The fourth S level of three bosons on a centre of charge 4, by projecting the repulsion

Three identical spinless bosons of unit mass and charge −1 move around a fixed charge Z = 4. In the continuum and in atomic units, H = Σᵢ(pᵢ²/2 − 4/rᵢ) + Σᵢ<ⱼ 1/rᵢⱼ. The sector S has L = 0 and even parity, with multiplets at E₁ ≤ E₂ ≤ …. Enclose E₄.

Bounds and ranges are rounded outwards (lower ends down, upper ends up), with the blocks' levels rounded down. The shares kept and each step's gap come from the printed numbers.

Without repulsion the orbitals lie at −8/n², and S begins with 1s³ at −24; 1s²2s at −18; 1s²3s at −16.889; 1s²4s at −16.5; 1s²5s at −16.32. So E₄ ≥ −16.5. As Z → ∞ the fourth level becomes 1s²4s. The hydrogenic Slater integrals of 1s²4s, in units of Z, are F⁰ = 5/8 for 1s²; F⁰ = 22513/390625, G⁰ = 22848/9765625 for 1s4s.

For a projector P on pair functions, Cauchy–Schwarz gives 1/r₁₂ ≥ P(P r₁₂ P)⁻¹P (Bazley). With a single function this replaces ⟨1/r₁₂⟩ by 1/⟨r₁₂⟩. At Z = 4 the three pairs of 1s²4s S are:
pair | number | ⟨1/r₁₂⟩ | ⟨r₁₂⟩ | share kept
1s² S | 1 | F⁰ = 2.500 | 0.5469 | 73%
1s4s S | 2 | F⁰ + G⁰ = 0.2399 | 6.014 | 69%
Summed over pairs, that keeps 2.16 of a repulsion of 2.98.

Let P cover all pairs from 1s–4s, so that a boson outside this set feels no repulsion. Lower all omitted orbitals of each l to the first of them, written for instance ≥5s (Fox). This comparison Hamiltonian splits into blocks. The inner block, with all three in the set, has 20 states, starting at −18.370, −14.761, −14.370 and −14.080. The others have infinitely degenerate levels. Here are the lowest few, one for each symmetry of the core, which is named by its largest component:
1s² S + ≥5s: −14.106 − 8/25 ≥ −14.426
1s + ≥2p, ≥2p: −8.000 − 8/4 − 8/4 ≥ −12.000
The first undercuts −14.080, so E₄ ≥ −14.426.

Next we add hydrogenic shells or compact orbitals r^(l+j) exp(−8r), j = 0, 1, …, whose one-boson levels are also replaced by lower bounds. Compact (1,1) means one s and one p in all. At each step E₄ lies above the lesser of the two block columns, and below full CI in the same orbitals, all verified in interval arithmetic. Gaps are relative to 2.712, the best CI energy's rise above −16.5, and times leave out the integrals and the other moves.
step | added | states | inner block's fourth level | lowest other block | CI | gap | seconds | other moves tried, and their gaps
1 | 1s–4s | 20 | −14.080 | S + ≥5s at −14.426 | −12.635 | 66% | 0.03 | –
2 | 5s–6s | 56 | −14.244 | S + ≥7s at −14.266 | −13.703 | 21% | 0.01 | compact (1,1): 49%
3 | compact (1,1) | 91 | −13.965 | S + ≥7s at −13.988 | −13.744 | 9.0% | 0.02 | 7s: 20%
4 | compact (2,2,1) | 156 | −13.868 | S + ≥7s at −13.892 | −13.777 | 4.2% | 0.03 | 7s: 8.1%
5 | compact (3,3,2,1) | 279 | −13.838 | S + ≥7s at −13.865 | −13.785 | 2.9% | 0.06 | 7s: 3.4%
6 | 7s | 344 | −13.838 | S + ≥8s at −13.825 | −13.785 | 2.0% | 0.09 | compact (5,4,3,2): 2.4%
7 | compact (5,4,3,2) | 665 | −13.825 | S + ≥8s at −13.815 | −13.787 | 1.4% | 0.07 | 8s: 2.0%; 2p: 1.9%
8 | compact (7,6,5,4,3) | 1785 | −13.814 | S + ≥8s at −13.804 | −13.788 | 0.96% | 0.1 | 8s: 1.4%; 2p: 1.4%
9 | 2p | 1950 | −13.814 | S + ≥8s at −13.804 | −13.788 | 0.96% | 0.1 | 8s: 0.96%
Step 2 moves the limiting block's ≥5s to ≥7s, worth 8(1/25 − 1/49) = 0.157, and the bound, now set by S + ≥7s, gains 0.160. Step 6 moves the limiting block's ≥7s to ≥8s, worth 8(1/49 − 1/64) = 0.0383, and the bound, now set by the inner block, gains 0.027. Thus −13.814 ≤ E₄ ≤ −13.788, from step 9.

These diagnostics are uncertified, and use unrounded values. The last CI state's repulsion of 2.44 comes mainly from the pair symmetries below. The fourth column is the share that the projection misses in each step's own CI state. The last is how far the fourth inner level, whichever state that then is, falls if this symmetry's repulsion is dropped.
symmetry | pairs | repulsion | missed at steps 1–9 | fall
S | 3.00 | 2.44 | 31%, 20%, 5.1%, 2.6%, 1.8%, 1.8%, 1.4%, 0.97%, 0.97% | 2.69
In all 0.024 is missed, 99.99% of it in S pairs, against a last gap of 0.026. Traces aside, the CI state (in brackets, the inner block's) has 2.998 (2.998) s and 0.002 (0.002) p bosons, and in unscreened orbitals it includes 76% (77%) 1s²5s, 14% (13%) 1s²6s, 5.1% (5.4%) 1s²3s and 2.4% (2.4%) 1s²2s.

The S continuum starts at the lowest S level of two bosons, which a separate calculation puts in [−13.656, −13.655]. So E₄ is bound by 0.132 to 0.159. Step 9's other eigenvalues put E₁ in [−17.356, −17.298], E₂ in [−14.260, −14.232] and E₃ in [−13.924, −13.898]. With the inner block's next level in place of its fourth, the best step gives only E₅ ≥ −13.804, which proves no gap above E₄.

Beyond first order, Δ = E₄ + (33/32)Z² − 0.74495Z lies in [−0.294, −0.267]. Projection and CI at other charges give:
Z = 6 (1s–6s + 25 compact): E₄ in [−32.970, −32.921], Δ in [−0.315, −0.265]
Z = 10 (1s–8s + 25 compact): E₄ in [−96.035, −95.935], Δ in [−0.360, −0.259]